# Selected configuration interaction with a rigorous bound on everything left out: some out-of-plane π and unpaired electrons of Co(CO)(SH)⁻

Co(CO)(SH)⁻, linear at the metal. It lies in the xy plane. Bond lengths in Å: C–O 1.15. We keep 5 electrons in 4 localized ROHF/def2-SVP orbitals of the doublet, and freeze the other 54. Filled in the mean field: 1 = πz(C–O), 2 = pz(S). Half filled: 3 = π*(C–O). Empty: 4 = πz*(C–O). The exchange integrals (pq|pq) listed below are rounded up, to keep the repulsion positive.

H = Σ h_pq E_pq + ½ Σ (pq|rs) (E_pq E_rs − δ_qr E_ps), where E_pq = a†_p↑ a_q↑ + a†_p↓ a_q↓. It is defined by these rounded integrals, in units of 5 millihartree, with h_pq = h_qp and (pq|rs) = (qp|rs) = (rs|pq). Any others are zero.
h11 = −321, h22 = −193, h33 = −218, h44 = −224, h14 = 14, h24 = −3
(11|11) = 125, (11|22) = 22, (11|33) = 79, (11|44) = 103, (22|22) = 90, (22|33) = 28, (22|44) = 26, (33|33) = 82, (33|44) = 86, (44|44) = 112
(12|12) = 1, (13|13) = 2, (14|14) = 27, (24|24) = 1, (34|34) = 4
(11|12) = −1, (11|14) = −22, (11|24) = 2, (22|14) = 2, (22|24) = −3, (33|14) = 3, (33|24) = 2, (44|14) = 4, (44|24) = 3
(12|14) = 1, (13|34) = 1

Proved bounds are rounded outwards, and the gaps between them come from the printed numbers. Means, estimates and other approximate numbers below are rounded one at a time, so a list of them can miss its exact total in the last digit, and one that shows as zero may just be small.

Let E be the lowest energy of 5 electrons with total spin 1/2. Diagonalizing H among a few configurations gives an upper bound, and second-order perturbation theory estimates what the others add. The aim is to turn that estimate into a lower bound, without using any matrix element between two of the others. Write n1 = E_11, T12 = E_12 + E_21 and so on.

## A cheap bound that depends only on the occupations

Let δn = n − (2, 2, 1, 0), and let X_pq be δn_p for p = q and T_pq for p < q. Let W = ½ Σ (pq|rs) X_pq X_rs, summed over p ≤ q and r ≤ s. Then H − W is a one-electron operator, which is h plus the mean field's Hartree potential, less its Hartree energy and the self-interaction ½ Σ (pr|rq) E_pq:
H − W = −764 − 25.5 δn1 + 13 δn2 + 34 δn3 + 48 δn4 − 1.5 T12 − 14.5 T14 − 3.5 T24
Completing the square on each T in W leaves a screened repulsion between the δn alone. Rounded, with its diagonal lowered until an exact Cholesky factorization shows that W − W′ is a sum of squares, it is
W′ = 51 δn1² + 40 δn2² + 38.5 δn3² + 50.5 δn4² + 30 δn1 δn2 + 77 δn1 δn3 + 100 δn1 δn4 + 34 δn2 δn3 + 35 δn2 δn4 + 80 δn3 δn4
Squaring a_p ± a_q and its adjoint shows that ±T_pq is at most n_p + n_q, at most 4 − n_p − n_q, and so at most 2. Bound each T in H − W by the first of these if the mean field puts fewer than two electrons in p and q, by the second if it puts more, and otherwise by 2. Then H ≥ M, where
M = −800 − 24 δn1 + 14.5 δn2 + 34 δn3 + 48 δn4 + W′

From here on, write the occupations in a row, and measure energies from that of the mean-field determinant 2210, which is −733. M is −67 there, so it is a poor bound by itself. But it is positive for most occupations, and only three of the 16 ways to occupy the orbitals with this spin have M ≤ 0:
2210: −67, 2201: −44, 2120: −3

## Completing the square on the coupling

Let P project on some chosen occupations, with all their spin couplings, and Q on the rest. Take an energy L below the M of all the rest, and let D = Q (M − L) Q and C = Q H P. Then
H − L = (D + C)† D⁻¹ (D + C) + Q (H − M) Q + [P (H − L) P − C† D⁻¹ C].
The first two terms are nonnegative, so E ≥ L whenever the small matrix in brackets is. That matrix is second-order perturbation theory, with M in its denominators in place of the true energies. In each round below, the matrix in brackets was checked to be positive in exact arithmetic, and the upper bound, which is the lowest eigenvalue of PHP rounded up, was checked too. We stop if the two bounds differ by less than 1 millihartree plus 12% of the upper bound's size. Start with P as the occupations just listed.

## Round 1

P has three states. The upper bound is 0.00, and the highest L that works is −8.45. The lowest eigenvector x of the matrix in brackets has its main weights of about 1.00 on 2210.
For the main occupations outside P, the table shows the length v of the part of Hx that has them, the mean energy H̄ of that part, and how much it lowers the energy of x in perturbation theory and in the bound. The table has up to ten of them, those for which its last column is largest.

| occupations | v | H̄ | M | v²/(H̄ − L) | v²/(M − L) |
| --- | --- | --- | --- | --- | --- |
| 2111 | 1.41 | 98.0 | 22 | 0.02 | 0.07 |
| 2012 | 1.00 | 344.0 | 222 | 0.00 | 0.00 |
| 1211 | 2.45 | 102.5 | 6.5 | 0.05 | 0.40 |
| 0212 | 27.00 | 209.0 | 83 | 3.35 | 7.97 |

Summed over everything outside P, with unrounded values, the energy of x is lowered by about 3.43 in perturbation theory and by 8.44 in the bound.
In the table, the difference is largest for 0212, so move that into P.

## Round 2

P has four states. The upper bound is −3.43, and the highest L that works is −8.11. The lowest eigenvector x of the matrix in brackets has its main weights of about 0.95 on 2210 and 0.05 on 0212.

| occupations | v | H̄ | M | v²/(H̄ − L) | v²/(M − L) |
| --- | --- | --- | --- | --- | --- |
| 2111 | 1.05 | 98.0 | 22 | 0.01 | 0.04 |
| 2012 | 0.74 | 344.0 | 222 | 0.00 | 0.00 |
| 1211 | 10.19 | 114.5 | 6.5 | 0.85 | 7.11 |

Summed over everything outside P, with unrounded values, the energy of x is lowered by about 0.86 in perturbation theory and by 7.15 in the bound.
In the table, the difference is largest for 1211, so move that into P.

## Round 3

P has six states. The upper bound is −3.82, and the highest L that works is −3.89. The lowest eigenvector x of the matrix in brackets has its main weights of about 0.98 on 2210 and 0.02 on 0212.

Summed over everything outside P, with unrounded values, the energy of x is lowered by about 0.02 in perturbation theory and by 0.05 in the bound.
The two bounds are now close, so stop here.

## Result

So −736.89 ≤ E ≤ −736.82 is proved for this Hamiltonian. The window is 0.07 wide (about 0.35 millihartree), against the 3.82 by which the upper bound lies below the mean-field determinant. Diagonalizing in floating point gives E ≈ −736.84, which isn't part of the proof.

# The same method for two B–H σ bonds and one B–N π bond of aminoborane

Aminoborane (BH₄N, SMILES BN). Bond lengths in Å: B–N 1.38; B–H3, B–H4 1.17. We keep 6 electrons in 6 localized RHF/cc-pVDZ orbitals, and freeze the other 10. Filled in the mean field: 1 = σ(B–H3), 2 = σ(B–H4), 3 = π(B–N). Empty: 4 = π*(B–N), 5 = σ*(B–H3), 6 = σ*(B–H4). The exchange integrals (pq|pq) listed below are rounded up, to keep the repulsion positive.

H = Σ h_pq E_pq + ½ Σ (pq|rs) (E_pq E_rs − δ_qr E_ps), where E_pq = a†_p↑ a_q↑ + a†_p↓ a_q↓. It is defined by these rounded integrals, in millihartree, with h_pq = h_qp and (pq|rs) = (qp|rs) = (rs|pq). Any others are zero.
h11 = −2376, h22 = −2376, h33 = −2088, h44 = −1965, h55 = −1624, h66 = −1624, h12 = −76, h15 = −155, h16 = −13, h25 = −13, h26 = −155, h34 = −73, h56 = −33
(11|11) = 640, (11|22) = 325, (11|33) = 273, (11|44) = 390, (11|55) = 588, (11|66) = 361, (22|22) = 640, (22|33) = 273, (22|44) = 390, (22|55) = 361, (22|66) = 588, (33|33) = 567, (33|44) = 392, (33|55) = 295, (33|66) = 295, (44|44) = 460, (44|55) = 409, (44|66) = 409, (55|55) = 588, (55|66) = 393, (66|66) = 588
(12|12) = 9, (13|13) = 4, (14|14) = 30, (15|15) = 134, (16|16) = 20, (23|23) = 4, (24|24) = 30, (25|25) = 20, (26|26) = 134, (34|34) = 82, (35|35) = 5, (36|36) = 5, (45|45) = 28, (46|46) = 28, (56|56) = 23
(11|12) = 7, (11|15) = −51, (11|16) = −8, (11|25) = 30, (11|26) = 67, (11|34) = 50, (11|56) = 8, (22|12) = 7, (22|15) = 67, (22|16) = 30, (22|25) = −8, (22|26) = −51, (22|34) = 50, (22|56) = 8, (33|12) = −5, (33|15) = 43, (33|16) = −15, (33|25) = −15, (33|26) = 43, (33|34) = −108, (33|56) = −29, (44|12) = 9, (44|15) = 70, (44|16) = 4, (44|25) = 4, (44|26) = 70, (44|34) = 21, (44|56) = −8, (55|12) = 5, (55|15) = −39, (55|16) = −6, (55|25) = 21, (55|26) = 73, (55|34) = 49, (55|56) = 1, (66|12) = 5, (66|15) = 73, (66|16) = 21, (66|25) = −6, (66|26) = −39, (66|34) = 49, (66|56) = 1
(12|15) = 9, (12|16) = 10, (12|25) = 10, (12|26) = 9, (12|34) = 5, (12|56) = 10, (13|14) = 10, (13|23) = 1, (13|24) = 4, (13|35) = 3, (13|36) = 1, (13|45) = 9, (13|46) = 4, (14|23) = 4, (14|24) = 15, (14|35) = 9, (14|36) = 3, (14|45) = 25, (14|46) = 14, (15|16) = 7, (15|25) = −6, (15|26) = 20, (15|34) = 12, (15|56) = −8, (16|25) = 9, (16|26) = −6, (16|34) = 5, (16|56) = 16, (23|24) = 10, (23|35) = 1, (23|36) = 3, (23|45) = 4, (23|46) = 9, (24|35) = 3, (24|36) = 9, (24|45) = 14, (24|46) = 25, (25|26) = 7, (25|34) = 5, (25|56) = 16, (26|34) = 12, (26|56) = −8, (34|56) = 7, (35|45) = 9, (35|46) = 3, (36|45) = 3, (36|46) = 9, (45|46) = 13

Let E be the lowest energy of 6 electrons with total spin 0.

## A cheap bound that depends only on the occupations

Let δn = n − (2, 2, 2, 0, 0, 0), and let X_pq be δn_p for p = q and T_pq for p < q. Let W = ½ Σ (pq|rs) X_pq X_rs, summed over p ≤ q and r ≤ s. Then H − W is a one-electron operator, which is h plus the mean field's Hartree potential, less its Hartree energy and the self-interaction ½ Σ (pr|rq) E_pq:
H − W = −8843 − 318.5 δn1 − 318.5 δn2 − 195.5 δn3 + 50 δn4 + 465 δn5 + 465 δn6 − 67 T12 − 19 T15 − 13.5 T16 − 13.5 T25 − 19 T26 − 64.5 T34 − 73.5 T56
Completing the square on each T in W leaves a screened repulsion between the δn alone. Rounded, with its diagonal lowered until an exact Cholesky factorization shows that W − W′ is a sum of squares, it is
W′ = 251.5 δn1² + 251.5 δn2² + 184.5 δn3² + 192.5 δn4² + 236.5 δn5² + 236.5 δn6² + 375 δn1 δn2 + 340 δn1 δn3 + 367 δn1 δn4 + 468 δn1 δn5 + 393 δn1 δn6 + 340 δn2 δn3 + 367 δn2 δn4 + 393 δn2 δn5 + 468 δn2 δn6 + 366 δn3 δn4 + 350 δn3 δn5 + 350 δn3 δn6 + 375 δn4 δn5 + 375 δn4 δn6 + 411 δn5 δn6
Squaring a_p ± a_q and its adjoint shows that ±T_pq is at most n_p + n_q, at most 4 − n_p − n_q, and so at most 2. Bound each T in H − W by the first of these if the mean field puts fewer than two electrons in p and q, by the second if it puts more, and otherwise by 2. Then H ≥ M, where
M = −9102 − 251.5 δn1 − 251.5 δn2 − 195.5 δn3 + 50 δn4 + 391.5 δn5 + 391.5 δn6 + W′

From here on, write the occupations in a row, and measure energies from that of the mean-field determinant 222000, which is −8383. M is −719 there, so it is a poor bound by itself. But it is positive for most occupations, and only eleven of the 141 ways to occupy the orbitals with this spin have M ≤ 0:
222000: −719, 221100: −462.5, 221010: −61, 221001: −61, 220200: −184, 212100: −340.5, 212001: −56, 211200: −92, 122100: −340.5, 122010: −56, 121200: −92

## Completing the square on the coupling

In each round below, the matrix in brackets was checked to be positive in exact arithmetic, and the upper bound, which is the lowest eigenvalue of PHP rounded up, was checked too. Start with P as the occupations just listed.

## Round 1

P has eleven states. The upper bound is −7.5, and the highest L that works is −74.2. The lowest eigenvector x of the matrix in brackets has its main weights of about 0.99 on 222000.

| occupations | v | H̄ | M | v²/(H̄ − L) | v²/(M − L) |
| --- | --- | --- | --- | --- | --- |
| 211101 | 23.2 | 1160 | 198.5 | 0.4 | 2.0 |
| 202200 | 29.2 | 1180 | 192 | 0.7 | 3.2 |
| 202020 | 20.0 | 2340 | 947 | 0.2 | 0.4 |
| 202002 | 133.5 | 1660 | 647 | 10.3 | 24.7 |
| 121110 | 23.2 | 1160 | 198.5 | 0.4 | 2.0 |
| 112200 | 20.9 | 874 | 64 | 0.5 | 3.2 |
| 112011 | 34.7 | 1776 | 607 | 0.7 | 1.8 |
| 022200 | 29.2 | 1180 | 192 | 0.7 | 3.2 |
| 022020 | 133.5 | 1660 | 647 | 10.3 | 24.7 |
| 022002 | 20.0 | 2340 | 947 | 0.2 | 0.4 |

Summed over everything outside P, with unrounded values, the energy of x is lowered by about 24.7 in perturbation theory and by 66.8 in the bound.
In the table, the difference is largest for 202002 and 022020, so move those into P.

## Round 2

P has 13 states. The upper bound is −28.5, and the highest L that works is −48.0. The lowest eigenvector x of the matrix in brackets has its main weights of about 0.98 on 222000.

| occupations | v | H̄ | M | v²/(H̄ − L) | v²/(M − L) |
| --- | --- | --- | --- | --- | --- |
| 211101 | 23.5 | 1133 | 198.5 | 0.5 | 2.2 |
| 202200 | 26.6 | 1180 | 192 | 0.6 | 2.9 |
| 202011 | 18.8 | 1828 | 735 | 0.2 | 0.5 |
| 121110 | 23.5 | 1133 | 198.5 | 0.5 | 2.2 |
| 112200 | 20.6 | 874 | 64 | 0.5 | 3.8 |
| 112020 | 15.8 | 1694 | 669 | 0.1 | 0.3 |
| 112011 | 31.7 | 1716 | 607 | 0.6 | 1.5 |
| 112002 | 15.8 | 1694 | 669 | 0.1 | 0.3 |
| 022200 | 26.6 | 1180 | 192 | 0.6 | 2.9 |
| 022011 | 18.8 | 1828 | 735 | 0.2 | 0.5 |

Summed over everything outside P, with unrounded values, the energy of x is lowered by about 4.7 in perturbation theory and by 19.5 in the bound.
In the table, the difference is largest for 211101, 202200, 121110, 112200, 112011 and 022200, so move those into P.

## Round 3

P has 22 states. The upper bound is −31.5, and the highest L that works is −35.5. The lowest eigenvector x of the matrix in brackets has its main weights of about 0.97 on 222000.

Summed over everything outside P, with unrounded values, the energy of x is lowered by about 1.6 in perturbation theory and by 4.0 in the bound.
The two bounds are now close, so stop here.

## Result

So −8418.5 ≤ E ≤ −8414.5 is proved for this Hamiltonian. The window is 4.0 millihartree wide, against the 31.5 by which the upper bound lies below the mean-field determinant. Diagonalizing in floating point gives E ≈ −8416.2, which isn't part of the proof.